Combining N-representability conditions on a budget: one C–H σ bond and one N=O bond of nitrosomethane with its N–O bond stretched to 1.65 Å

Nitrosomethane (CH₃NO, SMILES CN=O), with its N–O bond stretched from 1.21 to 1.65 Å. Bond lengths in Å: C–H5 1.09. We keep 6 electrons in 6 localized RHF/6-31G* orbitals, and freeze the other 18. Filled in the mean field: 1 = σ(C–H5), 2 = σ(N–O), 3 = π(N–O). Empty: 4 = π*(N–O), 5 = σ*(N–O), 6 = σ*(C–H5).

H = Σ h_pq E_pq + ½ Σ (pq|rs)(E_pq E_rs − δ_qr E_ps), where E_pq = a_p†a_q + b_p†b_q, and a and b annihilate up and down electrons. Our bounds are for this finite model, defined by these rounded integrals, with h_pq = h_qp, (pq|rs) = (qp|rs) = (rs|pq) and all others zero. Repulsion integrals under 8 were replaced by their mean field. All energies are in millihartree.
h11 = −2290, h22 = −2840, h33 = −2414, h44 = −2250, h55 = −2340, h66 = −1387, h12 = 21, h13 = −29, h14 = −67, h15 = 37, h16 = −106, h25 = 76, h26 = −12, h34 = 11, h36 = 14, h46 = −51, h56 = 21
(11|11) = 678, (11|22) = 247, (11|33) = 190, (11|44) = 290, (11|55) = 216, (11|66) = 628, (22|22) = 686, (22|33) = 484, (22|44) = 548, (22|55) = 605, (22|66) = 240, (33|33) = 644, (33|44) = 395, (33|55) = 585, (33|66) = 187, (44|44) = 635, (44|55) = 478, (44|66) = 277, (55|55) = 680, (55|66) = 211, (66|66) = 633
(14|14) = 17, (16|16) = 153, (23|23) = 26, (24|24) = 34, (25|25) = 187, (34|34) = 100, (35|35) = 28, (45|45) = 23
(11|13) = −21, (11|14) = −56, (11|15) = 18, (11|25) = 44, (11|26) = −11, (11|34) = 41, (11|36) = 13, (11|46) = −9, (22|13) = 16, (22|14) = 40, (22|15) = −12, (22|16) = 33, (22|25) = 68, (22|26) = 15, (22|34) = 24, (22|36) = −10, (33|14) = 21, (33|15) = −15, (33|16) = 20, (33|25) = −123, (33|26) = 9, (33|34) = −127, (33|36) = −21, (44|13) = 19, (44|14) = 50, (44|16) = 38, (44|25) = 120, (44|26) = 10, (44|34) = 89, (44|56) = 8, (55|13) = 10, (55|14) = 31, (55|15) = −17, (55|16) = 26, (55|25) = −72, (55|26) = 14, (55|34) = −65, (55|36) = −17, (66|13) = −20, (66|14) = −51, (66|15) = 17, (66|16) = −18, (66|25) = 40, (66|26) = −11, (66|34) = 38, (66|36) = 15
(14|25) = 15, (14|34) = 11, (16|25) = 8, (16|36) = −10, (16|46) = −23, (16|56) = 8, (23|24) = 15, (23|35) = −15, (23|45) = 20, (24|35) = 13, (24|45) = 22, (25|34) = 111, (25|36) = 8, (25|56) = 9, (34|36) = 8

What is the best lower bound on the energy E of the lowest singlet that we can find, if the conditions that we add to P, Q and G may cost 1500 in all? The variational 2-RDM (two-electron reduced density matrix) lower bound, or bootstrap, is a semidefinite program. Its unknowns are the one- and two-body moments (expectation values), and it minimizes ⟨H⟩ under conditions that the true state meets. The moments that it finds, the minimizer, need not be those of any state. They can be taken real, and averaged over spin rotations. We start with the sum rules ⟨N⟩ = 6, ⟨E_pq N⟩ = 6⟨E_pq⟩ and ⟨S²⟩ = 0, and with ⟨O†O⟩ ≥ 0 for every O that removes two electrons (the P condition), adds two (Q) or moves one (G).

For orbital 1, say, α1 = a1†a1, β1 = b1†b1, α1′ = 1 − α1, n1 = E11, m1 = 2 − n1, S1 is its spin, and s1 projects on single occupation. A configuration lists the number of electrons in each orbital. The upper bound comes from a trial state, here the lowest singlet eigenvector, at −9588.617. Its main configurations, with their weights rounded down, are 222000 65.0%, 221100 16.7%, 211110 8.5%, 220200 3.8%, 212010 2.4%, 202020 1.0%. Numbers are computed in floating point unless they are called proved. Proved bounds are rounded outwards. Unproved energies and gains can be off by 1 in their last digit, as we round them so that they add up. Working uses the printed numbers, an expectation value given without working uses the unrounded moments, and a 0 may be a small number rounded.

P, Q and G give −9598.972, which leaves a gap of 10.355. We show a few of the moments, rounded, in units of 10⁻⁴. We mostly pick ones that differ a lot from the trial state's, or that a test below depends on.
moment | meaning | trial state | minimizer
m1m2 | holes in σ(C–H5) times holes in σ(N–O) | 27 | 197
m2n5 | holes in σ(N–O) times electrons in σ*(N–O) | 1751 | 2023
m2n6 | holes in σ(N–O) times electrons in σ*(C–H5) | 34 | 208
S1·S2 | spin correlation of σ(C–H5) and σ(N–O) | 0 | 22
S3·S6 | spin correlation of π(N–O) and σ*(C–H5) | −18 | −36
S4·S6 | spin correlation of π*(N–O) and σ*(C–H5) | −7 | −29
E52E43 | electrons from σ(N–O) to σ*(N–O) and from π(N–O) to π*(N–O) | −4053 | −4541
Against the trial state, the minimizer changes the terms of H that move no electrons by +15.88. Among the others, it saves most on moving two electrons from σ(N–O) and π(N–O) to π*(N–O) and σ*(N–O) (−10.14), then an electron from σ(N–O) to σ*(N–O) (−8.03), then a pair from σ(N–O) to σ*(N–O) (−5.75).
With K = n4 + n5 + n6 electrons excited, ⟨K(K − 1)⟩/⟨K⟩ would be 1 for double excitations alone. It is 0.73 in the trial state and 0.87 in the minimizer, whose excitations come in larger bunches.

Erdahl's T1 condition is ⟨O†O + OO†⟩ ≥ 0 for any sum O of products of three annihilators. The three-body terms cancel. T2 is like T1, but for products of a creator followed by two annihilators. The negative eigenvalues of the whole T1 matrix, over spin orbitals, add up to −2219 in those units, with most weight on products of the orbitals 235 (12%), 345 (9%), 245 (8%) and 234 (8%). Those of T2 add up to −11268, led by 4†34 (4%), 4†25 (4%), 3†34 (3%) and 4†35 (3%).

To find the numbered tests, we scan thousands of simple inequalities at the minimizer, and pick a few that it breaks, favouring short ones with a large estimated gain.

(1) The spin of σ*(C–H5) can't pair fully with π(N–O) and π*(N–O) at once. They have spin j ≤ 1, and its product with a spin ½ is at least −(j + 1)/2. So S6·(S3 + S4) ≥ −s6.
⟨s6 + S3·S6 + S4·S6⟩ = 51 + (−36) + (−29) = −14, which is impossible. The trial state gives 11.

(2) The spin of σ(N–O) can couple to σ(C–H5) only while that holds one electron, and S1·S2 is −¾ in a singlet and ¼ in a triplet. So S1·S2 ≤ ¼ s1.
⟨¼ s1 − S1·S2⟩ = ¼(16) − 22 = −18, which is impossible. The trial state gives 4.2.

(3) This tests the amplitude for moving an electron from σ(N–O) to σ*(N–O) with the T2 operators u = b4†a2a5, v = b2†a2a3 and w = b2†a3a5, writing (u,v) for ⟨u†v + vu†⟩.
(u,u) = ⟨α2β4′α5 + α2′β4α5′⟩ = ⟨α5 + α2′β4 − α2′α5 − β4α5⟩ = 818 + 370 − 782 − 419 = −13, which is already impossible
(v,v) = ⟨α2β2′α3 + α2′β2α3′⟩ = ⟨β2′ − α2′β2′ + α2′α3′ − β2′α3′⟩ = 802 − 197 + 188 − 414 = 379
(w,w) = ⟨β2′α3α5 + β2α3′α5′⟩ = ⟨α3′ − β2′α3′ + β2′α5 − α3′α5⟩ = 1837 − 414 + 229 − 241 = 1411
(u,v) = ⟨−a5†b2†b4a3⟩ = 81
(u,w) = ⟨−a3†b4†b2a2⟩ = −38
(v,w) = ⟨−a5†a2β2′ + a5†a2α3′⟩ = −236 + (−378) = −614
For O = 6u − 3v − w, (O,O) = 36(−13) + 9(379) + 1411 − 36(81) − 12(−38) + 6(−614) = −1790, which is impossible. The trial state gives 755.

(4) X = α2′ + α3′ − α5 takes integer values, so X(X − 1) ≥ 0.
⟨½X(X − 1)⟩ = ⟨α5 + α2′α3′ − α2′α5 − α3′α5⟩ = 818 + 188 − 782 − 241 = −17, which is impossible. The trial state gives 1.4.

T2′ extends T2 by letting each of its two squares add its own single annihilators, on any of the same orbitals, to O. Braces limit O to some orbitals. Three sets in braces give the orbitals for each of O's three factors. We can ask that a few orbitals have a positive reduced density matrix, with only the electron numbers and spins that the other orbitals can complete. Its higher moments are new unknowns, shared with any other condition on those orbitals.
A condition's cost is its number of Lagrange multipliers: one for an equation or inequality, and r(r + 1)/2 for each spin block with r rows, which makes 2034 for P, Q and G. Its least eigenvalue is that of its matrix at the current minimizer, in the moments' units, with a row for each distinct product of operators. Its gain is the rise in the bound when we add it and solve again. A density matrix has a row for each allowed state. Higher moments are chosen to make the least eigenvalue as large as possible, even where kept conditions share them.
These are the candidates, each tried on its own. Some come from the tests. The others are of types drawn at random, with any orbitals picked from many choices for a large estimated gain, at this minimizer or at the one with another candidate added.
condition | cost | least eigenvalue | gain
(a) (3) with any coefficients | 6 | −41 | 0.417
(b) (2) for every choice of orbitals | 30 | – | 0.042
(c) T1 on {1,2,4,6} | 220 | −32 | 0.491
(d) T1 on {1,3,5,6} | 220 | −18 | 0.044
(e) density matrices of {1,3,5}, {1,3,6} and {1,4,5} | 315 | −2.1 | 0.648
(f) T1 on {2,5}{3,4,5}{1,2,3,4} | 480 | −130 | 4.611
(g) density matrix of {2,3,4,5} | 860 | −5.5 | 5.284
(h) T2′ on {2,3,4,5}†{3,4}{2,3,4} | 898 | −181 | 2.173

Do the gains add? We try some pairs.
conditions | cost | sum of their gains | gain together
(a) and (d) | 226 | 0.461 | 0.574
(a) and (h) | 904 | 2.590 | 2.287
(b) and (c) | 250 | 0.533 | 0.503
(b) and (g) | 890 | 5.326 | 5.312
(c) and (d) | 440 | 0.535 | 1.077
(d) and (e) | 535 | 0.692 | 0.701
(d) and (g) | 1080 | 5.328 | 5.974
(d) and (h) | 1118 | 2.217 | 2.276
(e) and (f) | 795 | 5.259 | 4.975
(e) and (g) | 1175 | 5.932 | 6.285
(f) and (g) | 1340 | 9.895 | 6.800
(g) and (h) | 1758 | 7.457 | 5.284
Of these pairs, (f) and (g) overlap most, by 3.095. (d) and (g) help each other most, by 0.646.

These are all the combinations that fit the budget and leave no room for another candidate.
conditions | cost | sum of their gains | gain together
(a), (b), (c), (d), (e) and (f) | 1271 | 6.253 | 5.192
(a), (b), (c), (d) and (g) | 1336 | 6.278 | 6.414
(a), (b), (c), (d) and (h) | 1374 | 3.167 | 4.131
(a), (b), (c), (e) and (g) | 1431 | 6.882 | 6.570
(a), (b), (c), (e) and (h) | 1469 | 3.771 | 4.081
(a), (b), (d), (e) and (g) | 1431 | 6.435 | 6.476
(a), (b), (d), (e) and (h) | 1469 | 3.324 | 3.251
(a), (b), (f) and (g) | 1376 | 10.354 | 6.800
(a), (b), (f) and (h) | 1414 | 7.243 | 4.811
We keep (a), (b), (f) and (g). Adding up the separate gains would have made the same choice.

The gap is now 3.555. What is still wrong with the minimizer?
moment | meaning | trial state | minimizer
m1n5 | holes in σ(C–H5) times electrons in σ*(N–O) | 32 | 192
n5n6 | electrons in σ*(N–O) times electrons in σ*(C–H5) | 34 | 198
S3·S6 | spin correlation of π(N–O) and σ*(C–H5) | −18 | −30
E63m3 | an electron from π(N–O) to σ*(C–H5), times holes in π(N–O) | −145 | −248
E52E43 | electrons from σ(N–O) to σ*(N–O) and from π(N–O) to π*(N–O) | −4053 | −4135
Against the trial state, the minimizer changes the terms of H that move no electrons by +4.91. Among the others, it saves most on moving two electrons from σ(N–O) and π(N–O) to π*(N–O) and σ*(N–O) (−1.70), then an electron from σ(N–O) to σ*(N–O) (−1.18), then a pair from σ(N–O) to σ*(N–O) (−1.16).
⟨K(K − 1)⟩/⟨K⟩ is 0.85, against 0.73 in the trial state.

The negative eigenvalues of T1 add up to −1578, led by 235 (9%), 146 (9%), 126 (8%) and 234 (7%). Those of T2 add up to −6544, led by 3†16 (4%), 6†36 (3%), 4†34 (2%) and 2†16 (2%).

(5) This tests the amplitude for moving an electron from π(N–O) to σ*(C–H5) with the T2 operators u = b6†a3a6 and v = b3†a3a6.
(u,u) = ⟨α3α6β6′ + α3′α6′β6⟩ = ⟨α6 − α3′α6 + α3′β6 − α6β6⟩ = 111 − 70 + 50 − 88 = 3
(v,v) = ⟨α3β3′α6 + α3′β3α6′⟩ = ⟨α3′ − α3′β3′ − α3′α6 + β3′α6⟩ = 1789 − 486 − 70 + 50 = 1283
(u,v) = ⟨b6†b3α3′ − b6†b3α6⟩ = −124 − (−3) = −121
For O = 11u + v, (O,O) = 121(3) + 1283 + 22(−121) = −1016, which is impossible. The trial state gives 472.

Leaving out each addition in turn would lose 0.000, 0.000, 1.488 and 2.189. So (2) for every choice of orbitals, for one, could now be dropped. For comparison, P, Q and G would leave 4.092 with all of T1 at a cost of 2695, or 1.405 with all of T2′ at a cost of 30201.

For the conditions that we kept, the Lagrange multipliers write H as a constant plus terms with nonnegative expectation values (a sum-of-squares certificate, too long to print). Rounding them and the trial state, checking in exact arithmetic and rounding the result outwards proves −9592.173 ≤ E ≤ −9588.617.
Evaluating the certificate in the trial state shows where the remaining gap is, rounded so as to add up: 0.284 in P, 0.342 in Q, 2.051 in G, 0.001 in (2) for every choice of orbitals, 0.469 in T1 on {2,5}{3,4,5}{1,2,3,4} and 0.408 in the density matrix of {2,3,4,5}. The other condition has under 0.001.